Building a superpotential for the Morse potential, one function at a time

In the continuum in three dimensions, H = −∇² + V(r) (ħ = 1, mass ½), with V(r) = 300(5e^(−2r) − 2e^(−r)). Bound the lowest level E with ℓ = 0 and with ℓ = 1 by factorizing H. Errors are relative to the binding energy.

Bounds are rounded outwards (lower ones down, upper ones up). Errors come from the printed numbers, unless stated otherwise.

For ℓ = 0 and any φ(r), let A = d/dr − 1/r + φ. On reduced radial functions H = A†A + L, where L = V + φ′ + 2φ/r − φ², so E ≥ inf L (Barta), as A†A ≥ 0. If the solution of Au = 0 has a finite norm and energy, it gives the upper bound ⟨L⟩. Maximizing inf L is a convex problem. Of 27 candidate terms, each step adds the one that does best and can be rounded and proved in interval arithmetic, with near ties going to the shorter formula. A few of the others, picked by rank, are compared with it, using unrounded and uncertified optima. The tables give each step's bounds, L at a few radii, and the time to round and prove the lower bound. Errors are measured from the middle of the node count's interval.

1. Alone, r/√(25 + r²) leaves an error of 13%. Using r/(25 + r²) instead would make it about the same, and using r e^(−0.04r²) instead would make it about the same. With φ = 3r/√(25 + r²), L = 9/√(25 + r²) − 9r²/(25 + r²) − 3r²/(25 + r²)^(3/2) − 600e^(−r) + 1500e^(−2r) ≥ −59.2, tightest at r ≈ 1.6. Here u = r exp(−3√(25 + r²)).
2. Adding r e^(−r²) removes 90% of the error. That gain would be 60% as large with r e^(−2r), under 1% with 1/√r and under 1% with a constant. With φ = 7.29r/√(25 + r²) − 18.2r e^(−r²), L = 21.87/√(25 + r²) − 53.1441r²/(25 + r²) − 7.29r²/(25 + r²)^(3/2) − 600e^(−r) + 1500e^(−2r) − 54.6e^(−r²) + 36.4r²e^(−r²) + 265.356r²e^(−r²)/√(25 + r²) − 331.24r²e^(−2r²) ≥ −53.18, tightest at r ≈ 1.3, 1.8 and ∞. Here u = r exp(−7.29√(25 + r²) − 9.1e^(−r²)).

A validated node count gives −52.505 < E < −52.504.
step | lower | error | upper | error | L(1) | L(1.4) | L(1.7) | L(2) | time
1 | −59.2 | 13% | −15.3 | 71% | −16.3 | −55.7 | −58.8 | −53.4 | 10 ms
2 | −53.18 | 1.3% | −52.32 | 0.35% | −47.91 | −52.91 | −53.13 | −52.35 | 30 ms

For ℓ = 1, L = V + φ′ + 4φ/r − φ².

1. Alone, r/√(25 + r²) leaves an error of 12%. Using r/(25 + r²) instead would make it about the same, and using r e^(−0.04r²) instead would make it about the same. With φ = 5r/√(25 + r²), L = 25/√(25 + r²) − 25r²/(25 + r²) − 5r²/(25 + r²)^(3/2) − 600e^(−r) + 1500e^(−2r) ≥ −57.8, tightest at r ≈ 1.6. Here u = r² exp(−5√(25 + r²)).
2. Adding r e^(−r²) removes 75% of the error. That gain would be 54% as large with r e^(−2r). With φ = 7.29r/√(25 + r²) − 15r e^(−r²), L = 36.45/√(25 + r²) − 53.1441r²/(25 + r²) − 7.29r²/(25 + r²)^(3/2) − 600e^(−r) + 1500e^(−2r) − 75e^(−r²) + 30r²e^(−r²) + 218.7r²e^(−r²)/√(25 + r²) − 225r²e^(−2r²) ≥ −53.3, tightest at r ≈ 1.5 and ∞. Here u = r² exp(−7.29√(25 + r²) − 7.5e^(−r²)).
3. Adding r/(25 + r²) removes 62% of the error. That gain would be 99.6% as large with r e^(−0.04r²). With φ = 7r/√(25 + r²) − 17r e^(−r²) + 9.6r/(25 + r²), L = 35/√(25 + r²) + 48/(25 + r²) − 49r²/(25 + r²) − 141.4r²/(25 + r²)^(3/2) − 600e^(−r) − 111.36r²/(25 + r²)² + 1500e^(−2r) − 85e^(−r²) + 34r²e^(−r²) + 238r²e^(−r²)/√(25 + r²) + 326.4r²e^(−r²)/(25 + r²) − 289r²e^(−2r²) ≥ −52.35, tightest at r ≈ 1.2 and 1.8.

A validated node count gives −51.7712 < E < −51.7711.
step | lower | error | upper | error | L(1) | L(1.4) | L(1.7) | L(2) | time
1 | −57.8 | 12% | −34.8 | 33% | −13.8 | −53.8 | −57.5 | −52.7 | 10 ms
2 | −53.3 | 3.0% | −51.24 | 1.0% | −43.9 | −53.1 | −53.0 | −51.0 | 30 ms
3 | −52.35 | 1.1% | −51.689 | 0.16% | −48.21 | −51.89 | −52.19 | −51.87 | 50 ms

At step 3 the dual optimum (uncertified), the lowest-energy distribution that these terms can't rule out, puts probabilities 0.1440, 0.8551 and 0.0009 at r ≈ 1.23, 1.82 and 27.8. Its ⟨r⟩ ≈ 1.76 and ⟨V⟩ ≈ −56.3 compare with the true 1.72 and −56.1.

These factorizations alone put the excitation energy below 1.5.